A lower bound worked in full for cyclic C₃⁻, (3e, 4o)

The model geometry is C2v, with these bond lengths in Å: C1–C2, C2–C3 1.36; C1–C3 1.52. H is the Coulomb Hamiltonian of 3 electrons in the 4 natural orbitals of a ²A₁ CASSCF/cc-pVDZ solution, with 8 inner orbitals (5 a₁, 3 b₂) kept full.

Orbitals (C2v labels; main atomic weights):
1 (b₁): π(C–C); C1/C3 2p 60%, C2 2p 39%
2 (a₁): σ(C1–C3); C1/C3 2p 52%, C2 2p 36%
3 (a₂): π*(C1–C3); C1/C3 2p 96%
4 (b₁): π*(C1–C2, C2–C3); C2 2p 59%, C1/C3 2p 38%

With E_pq = Σ_σ a†_pσ a_qσ, and leaving out the constant energy of the nuclei and inner orbitals, H = Σ h_pq E_pq + ½ Σ (pq|rs)(E_pq E_rs − δ_qr E_ps). The integrals below, rounded to whole millihartrees (mEh), define this finite model, whose lower bounds say nothing about the continuum. Those not related to them by permutation symmetry are zero.
h₁₁ = −1002, h₂₂ = −830, h₃₃ = −627, h₄₄ = −627, h₁₄ = 48
(11|11) = 429, (22|22) = 403, (33|33) = 465, (44|44) = 480, (11|22) = 369, (11|33) = 415, (11|44) = 429, (22|33) = 365, (22|44) = 395, (33|44) = 388
(12|12) = 11, (13|13) = 96, (14|14) = 100, (23|23) = 12, (24|24) = 19, (34|34) = 48
(11|14) = −20, (12|24) = −4, (13|34) = 58, (14|22) = −28, (14|33) = 44, (14|44) = −69

Enclose its lowest doublet energy E by a trial state and a certificate short enough to check.

Energy bounds are rounded outwards (lower ones down, upper ones up), and floors on eigenvalues and the certificate's constant are rounded down. Gaps come from the printed energies.

The determinant Φ with occupations |2100⟩ has E₀ = 2h₁₁ + h₂₂ + (11|11) + 2(11|22) − (12|12) = −1678. These orthogonal functions have its spin:
E₃₁²Φ/2, with coupling to Φ (13|13) = 96, lies −2h₁₁ + 2h₃₃ − (11|11) + (33|33) − 2(11|22) + 2(22|33) + (12|12) − (23|23) = 777 above it
E₄₁²Φ/2, with coupling to Φ (14|14) = 100, lies −2h₁₁ + 2h₄₄ − (11|11) + (44|44) − 2(11|22) + 2(22|44) + (12|12) − (24|24) = 845 above it
On Φ and these, H − E₀ has the lower triangle [0; 96, 777; 100, 48, 845]. The coefficients 1, −0.11, −0.11 give E ≤ −1678 − 22.3322/1.0242 ≤ −1699.80. Full CI, which is numerically exact, gives E ≤ −1699.899, so the correlation energy E₀ − E is 21.899 mEh.

On 3 electrons, H is a sum over pairs of K = (h + h′)/2 + v, where h and h′ act on the pair's two electrons and v is their repulsion. A doublet has on average 1.5 singlet and 1.5 triplet pairs. Each costs at least K's lowest eigenvalue for its spin (the D condition). The normalized pair 11 has 2×(−1002)/2 + 429 = −573.0, and 12 has (−1002 − 830)/2 + 369 ± 11. Here are K's blocks, as rounded lower triangles, each with a floor on its eigenvalues that was proved by exact elimination.
Singlet 11, 14, 22, 33, 44: [−573.0; 5.7, −285.5; 11.0, −5.7, −427.0; 96.0, 82.0, 12.0, −162.0; 100.0, −63.6, 19.0, 48.0, −147.0] ≥ −611.3
Singlet 12, 24: [−536.0; −8.0, −314.5] ≥ −536.3
Singlet 13, 34: [−303.5; 126.0, −191.0] ≥ −385.3
Singlet 23: −351.5
Triplet 12: −558.0
Triplet 13, 34: [−495.5; −10.0, −287.0] ≥ −496.0
Triplet 14: −485.5
Triplet 23: −375.5
Triplet 24: −352.5
So E ≥ −1.5×611.3 − 1.5×558.0 ≥ −1754.0, a gap of 247% of the correlation energy.

Holes give the Q condition. The full shell has the Fock elements F₁₁ = −1002 + 429 + 2×369 − 11 + 2×415 − 96 + 2×429 − 100 = 1646, F₂₂ = −830 + 403 + 2×369 − 11 + 2×365 − 12 + 2×395 − 19 = 1789, F₃₃ = −627 + 465 + 2×415 − 96 + 2×365 − 12 + 2×388 − 48 = 2018, F₄₄ = −627 + 480 + 2×429 − 100 + 2×395 − 19 + 2×388 − 48 = 2110 and F₁₄ = −63, and the energy tr(h + F) = 4477. Its 5 holes have −F for h and the same repulsion, and form 4 singlet and 6 triplet pairs.
Singlet 11, 14, 22, 33, 44: [−394.0; −6.0, −410.0; 11.0, −5.7, −491.5; 96.0, 82.0, 12.0, −544.0; 100.0, −75.3, 19.0, 48.0, −575.0] ≥ −659.7
Singlet 12, 24: [−478.8; −16.3, −560.8] ≥ −564.0
Singlet 13, 34: [−405.0; 117.8, −596.0] ≥ −652.2
Singlet 23: at least −574.8
Triplet 12, 24: [−500.8; 8.3, −598.8] ≥ −599.5
Triplet 13, 34: [−597.0; −1.8, −692.0] ≥ −692.1
Triplet 14: −610.0
Triplet 23: at least −598.8
So E ≥ 4477 − 4×659.7 − 6×692.1 = −2314.4, a gap of 2806%.

Subtracting squares first does better. Let γ_pq = ⟨E_pq⟩ and Γ_pq,rs = Σ_στ ⟨a†_pσ a†_qτ a_sτ a_rσ⟩ = Γ_qp,sr = Γ_rs,pq in a real state, so that ⟨H⟩ = Σ h_pq γ_pq + ½ Σ (pr|qs) Γ_pq,rs. ‖B‖² is ⟨B†B⟩ summed over any spin components, P†_pq = a†_p↑a†_q↓ + a†_q↑a†_p↓ (one term if p = q), and σ_pq = a†_p σ a_q with Pauli's matrices.
s₁ = ‖σ₁₁‖² = 3γ₁₁ − 3Γ₁₁,₁₁
s₂ = ‖P†₁₁ + 0.11P†₃₃ + 0.11P†₄₄ + 0.02P†₂₂‖² = 1.0246 − γ₁₁ − 0.0004γ₂₂ − 0.0121γ₃₃ − 0.0121γ₄₄ + 0.5Γ₁₁,₁₁ + 0.0002Γ₂₂,₂₂ + 0.00605Γ₃₃,₃₃ + 0.00605Γ₄₄,₄₄ + 0.02Γ₁₁,₂₂ + 0.11Γ₁₁,₃₃ + 0.11Γ₁₁,₄₄ + 0.0022Γ₂₂,₃₃ + 0.0022Γ₂₂,₄₄ + 0.0121Γ₃₃,₄₄
s₃ = ‖σ₃₃ + 0.83σ₄₄‖² = 3γ₃₃ + 2.0667γ₄₄ − 3Γ₃₃,₃₃ − 1.66Γ₃₄,₃₄ − 3.32Γ₃₄,₄₃ − 2.0667Γ₄₄,₄₄
s₄ = ‖σ₁₄ − 0.11σ₄₁ + 0.05σ₂₂‖² = 0.0363γ₁₁ + 0.0075γ₂₂ + 3γ₄₄ − 2.0242Γ₁₄,₁₄ − 1.0121Γ₁₄,₄₁ − 0.0075Γ₂₂,₂₂ + 0.66Γ₁₁,₄₄ − 0.178Γ₁₂,₂₄ − 0.089Γ₁₂,₄₂
s₅ = ‖E₃₄ − 0.94E₄₃ − 0.91E₁₃ − 0.11E₃₁‖² = 0.0121γ₁₁ + 1.7117γ₃₃ + γ₄₄ − 0.22γ₁₄ + 0.8402Γ₁₃,₃₁ + 1.8836Γ₃₄,₄₃ + 0.2002Γ₁₁,₃₃ + 1.4908Γ₁₃,₃₄ − 1.6132Γ₁₄,₃₃ − 1.88Γ₃₃,₄₄
s₆ = ‖E₁₃ − 0.51E₄₃ + 0.44E₃₄ + 0.11E₃₁‖² = 0.0121γ₁₁ + 1.2601γ₃₃ + 0.1936γ₄₄ + 0.0968γ₁₄ + 1.0121Γ₁₃,₃₁ + 0.4537Γ₃₄,₄₃ + 0.22Γ₁₁,₃₃ − 0.9232Γ₁₃,₃₄ + 0.7678Γ₁₄,₃₃ − 0.4488Γ₃₃,₄₄

In ⟨H⟩ − 51.5s₁ − 368.8s₂ − 24.1s₃ − 36.5s₄ − 37s₅ − 17s₆, these coefficients change:
constant: −1.0246×368.8 ≥ −377.88
γ₁₁: −1002 − 3×51.5 + 368.8 − 0.0363×36.5 − 0.0121×37 − 0.0121×17 ≈ −789.68
γ₂₂: −830 + 0.0004×368.8 − 0.0075×36.5 ≈ −830.13
γ₃₃: −627 + 0.0121×368.8 − 3×24.1 − 1.7117×37 − 1.2601×17 ≈ −779.59
γ₄₄: −627 + 0.0121×368.8 − 2.0667×24.1 − 3×36.5 − 37 − 0.1936×17 ≈ −822.14
γ₁₄: 96 + 0.22×37 − 0.0968×17 ≈ 102.49
Γ₁₁,₁₁: 214.5 + 3×51.5 − 0.5×368.8 = 184.6
Γ₁₃,₃₁: 96 − 0.8402×37 − 1.0121×17 ≈ 47.71
Γ₁₄,₁₄: 429 + 2.0242×36.5 ≈ 502.88
Γ₁₄,₄₁: 100 + 1.0121×36.5 ≈ 136.94
Γ₂₂,₂₂: 201.5 − 0.0002×368.8 + 0.0075×36.5 ≈ 201.7
Γ₃₃,₃₃: 232.5 − 0.00605×368.8 + 3×24.1 ≈ 302.57
Γ₃₄,₃₄: 388 + 1.66×24.1 ≈ 428.01
Γ₃₄,₄₃: 48 + 3.32×24.1 − 1.8836×37 − 0.4537×17 ≈ 50.61
Γ₄₄,₄₄: 240 − 0.00605×368.8 + 2.0667×24.1 ≈ 287.58
Γ₁₁,₂₂: 11 − 0.02×368.8 ≈ 3.62
Γ₁₁,₃₃: 96 − 0.11×368.8 − 0.2002×37 − 0.22×17 ≈ 44.28
Γ₁₁,₄₄: 100 − 0.11×368.8 − 0.66×36.5 ≈ 35.34
Γ₁₂,₂₄: −8 + 0.178×36.5 ≈ −1.5
Γ₁₂,₄₂: −56 + 0.089×36.5 ≈ −52.75
Γ₁₃,₃₄: 116 − 1.4908×37 + 0.9232×17 ≈ 76.53
Γ₁₄,₃₃: 116 + 1.6132×37 − 0.7678×17 ≈ 162.64
Γ₂₂,₃₃: 12 − 0.0022×368.8 ≈ 11.19
Γ₂₂,₄₄: 19 − 0.0022×368.8 ≈ 18.19
Γ₃₃,₄₄: 48 − 0.0121×368.8 + 1.88×37 + 0.4488×17 ≈ 120.73
Sharing each, unrounded, among its equal moments gives new integrals, and a new K.
Singlet 11, 14, 22, 33, 44: [−420.48; 7.95, −166.08; 3.62, −5.66, −426.73; 44.28, 115.00, 11.19, −174.45; 35.34, −61.34, 18.19, 120.73, −246.98] ≥ −429.86
Singlet 12, 24: [−429.90; −1.50, −412.13] ≥ −430.03
Singlet 13, 34: [−321.93; 107.89, −322.25] ≥ −429.99
Singlet 23: at least −427.86
Triplet 12, 24: [−451.90; 0.00, −450.13] ≥ −451.91
Triplet 13, 34: [−417.34; −31.36, −423.46] ≥ −451.91
Triplet 14: at least −439.97
Triplet 23: at least −451.86
So E ≥ −377.88 − 1.5×430.03 − 1.5×451.91 = −1700.79, a gap of 4.1%, and with the short trial state −1700.79 ≤ E ≤ −1699.80.

What each square buys, with the weights optimized afresh each time:
square | E ≥ with those up to it | E ≥ with all but it
s₁ | −1720.5 | −1735.4
s₂ | −1708.3 | −1708.2
s₃ | −1703.5 | −1703.3
s₄ | −1702.7 | −1702.5
s₅ | −1701.1 | −1702.3
s₆ | −1700.6 | −1701.1

A semidefinite program over all squares of aa, a†a† and a†a (DQG) certifies −1700.198 (a gap of 1.4%, in 0.03 s). Adding T1 and T2′, the sums of two squares of cubic operators whose three-electron terms cancel, gives −1699.900 (exact but for rounding).